Is there a bond in the 11nφg state of He₂³⁺?

An electron in ℝ³ has H = −½Δ − 2/r_A − 2/r_B in atomic units, with A and B fixed R apart. In ξ = (r_A+r_B)/R and η = (r_B−r_A)/R, the level that becomes 11n in the united atom, 11nφg, has axial angular momentum m = 3, no node in ξ and 7 nodes in η. With its energy E(R), does W = E + 4/R have a well, or dip under its limit at infinite R?

Bounds are rounded outwards (lower ones down, upper ones up), with distances after "good to" rounded up. The percentage and the limit on t come from the printed numbers, and are rounded down.

At large R, 11nφg becomes the antisymmetric pair of n = 7 parabolic states with n₁ = 0, n₂ = 3, at −2/49. There W ≈ −2/49 + 2/R − 63/(2R²) − 147/(2R³) (uncertified), which repels at long range through the charges 2 and 1 of the fragments.

With E = −2p²/R², 2r_Ar_B(H−E) is the sum of X = −∂(ξ²−1)∂ + 9/(ξ²−1) + p²(ξ²−1) − 4Rξ on ξ > 1 and Y = −∂(1−η²)∂ + 9/(1−η²) + p²(1−η²) on |η| < 1. X's lowest eigenvalue α and Y's eighth β grow with p and cancel at the level, so 11nφg lies above a trial energy exactly when α + β > 0 there. On Laguerre and Legendre series, X and Y are diagonal plus a sum of squares. Dropping the squares beyond a cut gives exact floors under α and β, and zeroing the coefficients beyond it gives ceilings. At R = 81, cuts at N Laguerre and L Legendre terms of the right parity give:
N | L | W ≥ | W ≤ | above −2/49?
2 | 5 | −0.0407 | −0.0174 | yes
3 | 6 | −0.0256 | −0.0200 | yes
3 | 7 | −0.0226 | −0.0208 | yes
3 | 8 | −0.0211 | −0.0209 | yes

By the virial theorem the product RE falls as R grows, with slope −⟨−½Δ⟩. So a floor under E at R keeps W ≥ −2/49 inwards as far as (RE + 4)/(−2/49). From R = 300:
E(300) ≥ −0.0479, so RW ≥ 300×(−0.0479) + 4 = −10.37, good to 255.
E(255) ≥ −0.0492, so RW ≥ 255×(−0.0492) + 4 = −8.546, good to 210.
E(210) ≥ −0.0511, so RW ≥ 210×(−0.0511) + 4 = −6.731, good to 165.
E(165) ≥ −0.0542, so RW ≥ 165×(−0.0542) + 4 = −4.943, good to 122.
E(122) ≥ −0.0596, so RW ≥ 122×(−0.0596) + 4 = −3.2712, good to 81.
E(81) ≥ −0.0704, so RW ≥ 81×(−0.0704) + 4 = −1.7024, good to 42.
E(42) ≥ −0.0776, so RW ≥ 42×(−0.0776) + 4 = 0.7408, which isn't negative.
These 7 steps (50 ms) prove W ≥ −2/49 for all R ≤ 300. They exclude neither a well above −2/49 nor one beyond 300. The 2/R alone would allow steps of 2/(2/49) ≈ 49; the first is 45, and the shortest but the last 39.

At R = 81, E ≤ −0.07030 lies at least 0.0294 under −2/49, which is at least 59.5% of the repulsion 4/81. Multiplying both charges by t and dividing R by t multiplies E by t² and the repulsion by t³, so 11nφg would dip under its limit for t < 0.595.